Positive operators on two qubits: is AB + BA ≥ 0?

X, Y, Z are Pauli matrices, and a string is a product of them. Show that A and B are nonnegative, and decide whether AB + BA ≥ 0, as it would be for numbers.
  (a) A = 8 + 3Z₂ + 4X₁Z₂ + Z₁Z₂; B = 6 − 4Z₁ + X₂ + Z₂
  (b) A = 4 − Z₂ − X₁Z₂ + 2Z₁Z₂; B = 6 + 2Z₁ + 2X₂ − 3Z₂
  (c) A = 6 − Z₂ + 2X₁Z₂ + 4Z₁Z₂; B = 5 + 2Z₁ + X₂ − 2Z₂
  (d) A = 7 − 4Z₂ − 2X₁Z₂ − Z₁Z₂; B = 6 − Z₁ + 4X₂ + Z₂

Bounds are rounded outwards (lower ones down, upper ones up).

(a) A sum Σ aP of mutually anticommuting strings squares to Σ a², so it is at least −√(Σ a²). Splitting the terms into such groups,
  4X₁Z₂ + Z₁Z₂ ≥ −√(16 + 1) = −√17
  3Z₂ ≥ −3
and A ≥ 5 − √17 ≥ 0.87. Likewise
  X₂ + Z₂ ≥ −√(1 + 1) = −√2
  −4Z₁ ≥ −4
and B ≥ 2 − √2 ≥ 0.58. If A and B commuted, that would settle it. But AB − BA = 6iY₂ + 32iY₁Z₂ + 8iX₁Y₂ + 2iZ₁Y₂.

Anticommuting pairs drop out of the symmetric product: AB + BA = 102 − 12Z₁Z₂ + 44Z₂ + 8X₁ + 48X₁Z₂ − 62Z₁ + 16X₂. The question is whether M = AB + BA = 102 + 2H is nonnegative, where H = −6Z₁Z₂ + 22Z₂ + 4X₁ + 24X₁Z₂ − 31Z₁ + 8X₂.

Take the state (unnormalized, with Z = 1 on ↑):
  |↑↑⟩ − 6|↑↓⟩ − 2|↓↓⟩ on sites 1 and 2, with ⟨X₁⟩ = 24/41, ⟨Z₁⟩ = 33/41, ⟨X₂⟩ = −12/41, ⟨Z₂⟩ = −39/41, ⟨X₁Z₂⟩ = −24/41, ⟨Z₁Z₂⟩ = −31/41
This gives ⟨H⟩ = −6·(−31/41) + 22·(−39/41) + 4·(24/41) + 24·(−24/41) − 31·(33/41) + 8·(−12/41) = −2271/41 ≤ −55.3902. Then ⟨M⟩ = 102 + 2·(−2271/41) = −360/41 ≤ −8.7804, so the inequality is false. M's least eigenvalue (uncertified) is about −9.002.

(b) Grouping the terms,
  −X₁Z₂ + 2Z₁Z₂ ≥ −√(1 + 4) = −√5
  −Z₂ ≥ −1
and A ≥ 3 − √5 ≥ 0.76. Likewise
  2X₂ − 3Z₂ ≥ −√(4 + 9) = −√13
  2Z₁ ≥ −2
and B ≥ 4 − √13 ≥ 0.39. But AB − BA = −4iY₂ + 4iY₁Z₂ − 4iX₁Y₂ + 8iZ₁Y₂.

Now AB + BA = 54 + 20Z₁Z₂ − 28Z₂ + 6X₁ − 12X₁Z₂ + 4Z₁ + 16X₂. The question is whether M = AB + BA = 54 + 2H is nonnegative, where H = 10Z₁Z₂ − 14Z₂ + 3X₁ − 6X₁Z₂ + 2Z₁ + 8X₂.

Take the state:
  |↑↑⟩ + 7|↓↑⟩ − |↓↓⟩ on sites 1 and 2, with ⟨X₁⟩ = ⟨X₁Z₂⟩ = 14/51, ⟨Z₁⟩ = −49/51, ⟨X₂⟩ = −14/51, ⟨Z₂⟩ = 49/51, ⟨Z₁Z₂⟩ = −47/51
This gives ⟨H⟩ = 10·(−47/51) − 14·(49/51) + 3·(14/51) − 6·(14/51) + 2·(−49/51) + 8·(−14/51) = −1408/51 ≤ −27.6078. Then ⟨M⟩ = 54 + 2·(−1408/51) = −62/51 ≤ −1.2156, so the inequality is false. M's least eigenvalue is about −1.298.

(c) Grouping the terms,
  2X₁Z₂ + 4Z₁Z₂ ≥ −√(4 + 16) = −2√5
  −Z₂ ≥ −1
and A ≥ 5 − 2√5 ≥ 0.52. Likewise
  X₂ − 2Z₂ ≥ −√(1 + 4) = −√5
  2Z₁ ≥ −2
and B ≥ 3 − √5 ≥ 0.76. But AB − BA = −2iY₂ − 8iY₁Z₂ + 4iX₁Y₂ + 8iZ₁Y₂.

Now AB + BA = 64 + 36Z₁Z₂ − 18Z₂ − 8X₁ + 20X₁Z₂ + 8Z₁ + 12X₂. The question is whether M = AB + BA = 64 + 2H is nonnegative, where H = 18Z₁Z₂ − 9Z₂ − 4X₁ + 10X₁Z₂ + 4Z₁ + 6X₂.

Take the state:
  |↑↑⟩ − 7|↓↑⟩ + |↓↓⟩ on sites 1 and 2, with ⟨X₁⟩ = ⟨X₂⟩ = ⟨X₁Z₂⟩ = −14/51, ⟨Z₁⟩ = −49/51, ⟨Z₂⟩ = 49/51, ⟨Z₁Z₂⟩ = −47/51
This gives ⟨H⟩ = 18·(−47/51) − 9·(49/51) − 4·(−14/51) + 10·(−14/51) + 4·(−49/51) + 6·(−14/51) = −1651/51 ≤ −32.3725. Then ⟨M⟩ = 64 + 2·(−1651/51) = −38/51 ≤ −0.7450, so the inequality is false. M's least eigenvalue is about −0.927.

(d) Grouping the terms,
  −2X₁Z₂ − Z₁Z₂ ≥ −√(4 + 1) = −√5
  −4Z₂ ≥ −4
and A ≥ 3 − √5 ≥ 0.76. Likewise
  4X₂ + Z₂ ≥ −√(16 + 1) = −√17
  −Z₁ ≥ −1
and B ≥ 5 − √17 ≥ 0.87. But AB − BA = −32iY₂ − 4iY₁Z₂ − 16iX₁Y₂ − 8iZ₁Y₂.

Now AB + BA = 76 − 4Z₁Z₂ − 32Z₂ − 4X₁ − 24X₁Z₂ − 16Z₁ + 56X₂. The question is whether M = AB + BA = 76 + 4H is nonnegative, where H = −Z₁Z₂ − 8Z₂ − X₁ − 6X₁Z₂ − 4Z₁ + 14X₂.

Take the state:
  6|↑↑⟩ − 3|↑↓⟩ + 3|↓↑⟩ − |↓↓⟩ on sites 1 and 2, with ⟨X₁⟩ = 42/55, ⟨Z₁⟩ = ⟨Z₂⟩ = 7/11, ⟨X₂⟩ = −42/55, ⟨X₁Z₂⟩ = 6/11, ⟨Z₁Z₂⟩ = 19/55
This gives ⟨H⟩ = −19/55 − 8·(7/11) − 42/55 − 6·(6/11) − 4·(7/11) + 14·(−42/55) = −1249/55 ≤ −22.7090. Then ⟨M⟩ = 76 + 4·(−1249/55) = −816/55 ≤ −14.8363, so the inequality is false. M's least eigenvalue is about −15.150.